The transverse-field Ising model on a polyhedron of 10 triangles and 3 quadrilaterals, at Γ = 1

With Pauli matrices on 10 sites, H = C − Γ Σ Xᵢ and C = Σ J ZᵢZⱼ over 21 bonds:
J = 2 on 2–3, 2–4, 3–4, 5–7, 5–8, 7–8
J = 1 on 2–8, 3–7, 4–5, 5–6, 5–9, 6–7, 6–9, 6–10, 7–10, 8–9, 8–10, 9–10
J = −1 on 1–2, 1–3, 1–4
Bound the lowest energy E₀.

Bounds are rounded outwards (lower ones down, upper ones up), and the values g(b) are rounded down before they are summed. Errors come from the printed bounds.

C is least, −11, in 18 configurations, such as {1,3,4,6,8} down, which frustrates 1–2, 3–4, 5–7, 5–9, 7–10, 9–10. So −11 − 10×1 = −21 ≤ E₀ ≤ −11. Give each site half of its bonds' energy, of size at most ½Σ|J|. Xᵢ anticommutes with that, so E₀ ≥ −√(1² + 1.5²) − 3×√(1² + 2²) − 3×√(1² + 3²) − 3×√(1² + 3.5²) ≥ −28.918. That ignores frustration. Sharing out only 0.15C, and bounding the rest by C's minimum, E₀ ≥ −0.85×11 − √(1² + 0.225²) − 3×√(1² + 0.3²) − 3×√(1² + 0.45²) − 3×√(1² + 0.525²) ≥ −20.186.

No off-diagonal element is positive, so E₀ ≥ min Hψ/ψ over configurations, for any ψ > 0 (Barta). Take ψ = r^(C/2) with r = 0.77. If flipping site i raises C by 2bᵢ, then Hψ/ψ = Σ g(bᵢ) with g(b) = −b/2 − 0.77ᵇ, which is at least −3.661 at b = 7, −3.209 at 6, −2.771 at 5, −2.352 at 4, −1.957 at 3, −1.593 at 2, −1.27 at 1, −1 at 0, −0.799 at −1, −0.687 at −2, −0.691 at −3, −0.845 at −4, −1.195 at −5, −1.798 at −6, −2.732 at −7. The worst configuration at each value of C:
C | configurations | down spins of the worst | Hψ/ψ
−11 | 18 | {1,3,4,6,8} | g(7) + 2g(4) + 2g(2) + 3g(1) + 2g(0) ≥ −17.361
−9 | 54 | {3,4,6,8} | g(7) + g(6) + g(4) + 2g(1) + 4g(0) + g(−1) ≥ −16.561
−7 | 96 | {1,3,6,8} | g(7) + g(6) + g(4) + g(1) + 3g(0) + 2g(−1) + g(−2) ≥ −15.777
−5 | 126 | {1,2,5,7} | g(6) + 3g(3) + 3g(0) + g(−1) + 2g(−2) ≥ −14.253
−3 | 138 | {1,2,3,5} | g(7) + g(4) + 2g(2) + g(1) + 2g(−1) + 2g(−2) + g(−4) ≥ −14.286
−1 | 132 | {6,8} | g(7) + g(4) + g(3) + 2g(0) + 2g(−1) + g(−2) + 2g(−4) ≥ −13.945
1 | 120 | {1,2,5} | g(7) + g(6) + g(0) + 2g(−1) + 3g(−2) + g(−3) + g(−4) ≥ −13.065
3 | 110 | {1,3,4,6} | g(4) + 3g(2) + g(1) + 2g(−2) + 2g(−3) + g(−7) ≥ −13.889
5 | 66 | {1,6,8} | g(7) + g(4) + 2g(0) + 2g(−1) + g(−3) + g(−4) + 2g(−6) ≥ −14.743
7 | 54 | {1,3,6} | g(6) + g(4) + g(−1) + 4g(−2) + g(−3) + g(−5) + g(−7) ≥ −13.726
9 | 40 | {1,5,6} | g(5) + g(2) + g(0) + g(−1) + g(−2) + 2g(−3) + g(−4) + 2g(−6) ≥ −12.673
11 | 12 | {1,2,3} | 3g(2) + g(1) + 3g(−4) + 2g(−5) + g(−7) ≥ −13.706
13 | 30 | {2} | g(4) + g(1) + 2g(0) + 3g(−4) + g(−5) + 2g(−7) ≥ −14.816
15 | 16 | {1,2} | g(6) + g(−1) + 2g(−2) + 3g(−4) + g(−5) + 2g(−7) ≥ −14.576
19 | 6 | {1,6} | g(4) + 2g(−2) + g(−3) + 2g(−5) + 3g(−6) + g(−7) ≥ −14.933
21 | 4 | {} | g(3) + 6g(−4) + 3g(−7) ≥ −15.223
27 | 2 | {1} | g(−3) + 3g(−4) + 3g(−6) + 3g(−7) ≥ −16.816
So Barta's bound is E₀ ≥ −17.361.

The eigenvector certifies −15.40459 ≤ E₀ ≤ −15.40458. It has mean X ≈ 0.68, and weight ≈ 0.36 on the 18 minima of C. Optimized Barta and Rayleigh bounds, with sizes counted after symmetry, and errors from that upper end relative to the 4.40458 that it gains below −11:
  log ψ ∝ C (1 parameter): −17.342 (44%) and −15.087 (7.2%)
  a weight per bond (6 parameters): −16.554 (26%) and −15.223 (4.1%)
  + ZᵢZⱼ at distance 2 (10 parameters): −15.922 (12%) and −15.366 (0.88%)
  + all ZᵢZⱼ (12 parameters): −15.810 (9.2%) and −15.379 (0.58%)
  + any function of each bᵢ (23 parameters): −15.518 (2.6%) and −15.3980 (0.15%)
Minimizing ⟨H⟩ subject only to ⟨O†O⟩ ≥ 0 needs no enumeration. It gives −16.841 (33%; 40 moments) with O spanned by 1 and single Paulis, −16.302 (20%; 102 moments) with bond ZZ too and −15.460 (1.3%; 673 moments, 0.6 s) with all bond strings.

The two simple lower bounds at other fields, each retuned, with wC shared out among the sites and the rest bounded by C's minimum:
Γ | w | anticommutation ≥ | r | Barta ≥ | E₀ ≤
0.25 | 0.05 | −13.31 | 0.624 | −12.25 | −11.53
3 | 0.45 | −38.56 | 0.8787 | −34.34 | −32.45
10 | 1 | −103.82 | 0.9547 | −101.73 | −100.87